A spin-4 Bose gas with collision energies 7, 5, 0, 7, 1: bounds for all particle numbers

N bosons of spin f = 4 share one spatial mode, so each has 9 states. With n_F the number of pairs of total spin F = 0, 2, 4, 6, 8,
H = 7 n₀ + 5 n₂ + 7 n₆ + n₈.
Bound the ground-state energy E_N for every N, and the energy per pair e = lim 2E_N/N².

After allowing for any numerical error, bounds are rounded outwards (lower ones down, upper ones up). Gaps and percentages come from the printed numbers.

The energy per pair is linear in the fractions x_F of pairs with each F, and any condensate bounds it from above. In one Zeeman state the x_F are squared Clebsch–Gordan coefficients, and the energies are about 1 for |4⟩, 3.8 for |3⟩, 2.213 for |2⟩, 2.959 for |1⟩ and 3.294 for |0⟩. The lowest has x = (0, 0, 0, 0, 1). Among all superpositions of two Zeeman states, the following have the two lowest interior minima. The state √p |3⟩ + √(1 − p) |1⟩ has (19/5) p² + (8885/3003) (1 − p)² + (886/715) p(1 − p), which is at most 1.968 at p = 0.424. The state √p |2⟩ + √(1 − p) |1⟩ has (1582/715) p² + (8885/3003) (1 − p)² + (630/143) p(1 − p), which is at most 2.213 at p = 0.987. A search over all 9 amplitudes finds nothing below the best of these, so e ≤ 1.000, with x ≈ (0, 0, 0, 0, 1.000).

For k = 1, …, 8, the rank-k multipole's square, N + 2 Σ R_k(F) n_F with the 6j symbol R_k(F) = 9{4 4 F; 4 4 k}, isn't negative. So G_k = Σ R_k(F) x_F ≥ −1/(N − 1), which tends to 0. Minimizing over the x_F under such conditions bounds e from below. Start from e ≥ 0 at x₄ = 1, and each time impose the violated one that gains most.
1. G₅ = (−572 x₀ + 247 x₂ − 166 x₄ + 241 x₆ + 16 x₈)/572 is −0.290 there. Imposing G₅ ≥ 0 gives e ≥ 0.912, at x₄ = 8/91 and x₈ = 83/91. In its place, G₄ (which was −0.23) would give 0.704, G₁ (which was −0.50) would give 0.384 and G₂ (which was −0.15) would give 0.226.
All 8 now hold. As Σ x_F = 1,
7 x₀ + 5 x₂ + 7 x₆ + x₈ = 83/91 + (22/7) G₅ + (120/13) x₀ + (71/26) x₂ + (867/182) x₆,
so for every N, (83/91) N(N − 1) − (22/7) N ≤ 2E_N ≤ N(N − 1).

Unrounded, the best condensate has G₁ ≈ 0.80, G₂ ≈ 0.51, G₃ ≈ 0.25, G₄ ≈ 0.098, G₅ ≈ 0.028, G₆ ≈ 0.0056, G₇ ≈ 0.00070, G₈ ≈ 4.1×10⁻⁵. Its excess of 0.088 over 0.912 comes from the certificate's terms (multiplier times value in the unrounded state), led by (22/7)·0.0280 for G₅ (100%).

Any q of the bosons have at least the q-particle ground energy, so that energy per pair also bounds e. It can be taken for the plain H, or after subtracting the best multiples of the G_k.
q | levels | e ≥, plain | e ≥, with G_k | gap | time
2 | 5 | 0.000 | 0.912 | 4.2% | 1 ms
3 | 13 | 0.000 | 0.912 | 4.2% | 20 ms
4 | 33 | 0.999 | 0.999 | 0.047% | 50 ms
6 | 151 | 0.999 | 0.999 | 0.047% | 60 ms
8 | 526 | 0.999 | 0.999 | 0.047% | 0.3 s
Gaps are shares of 28/9 − 1.000, the gain over the mean pair energy. So 0.999 ≤ e ≤ 1.000, with the lower bound from the row q = 4, whose own certificate isn't printed.

At finite N, the bounds on E_N are:
N | ≥ (same certificate) | ≥ (linear program at this N) | ≤ (diagonalization) | ≤ (condensate)
6 | 4.2 | 4.2 | 15.0 | 15.0
8 | 12.9 | 12.9 | 28.0 | 28.0
9 | 18.6 | 18.6 | 36.0 | 36.0
12 | 41.3 | 41.3 | 66.0 | 66.0
16 | 84.3 | 84.3 | 120.0 | 120.0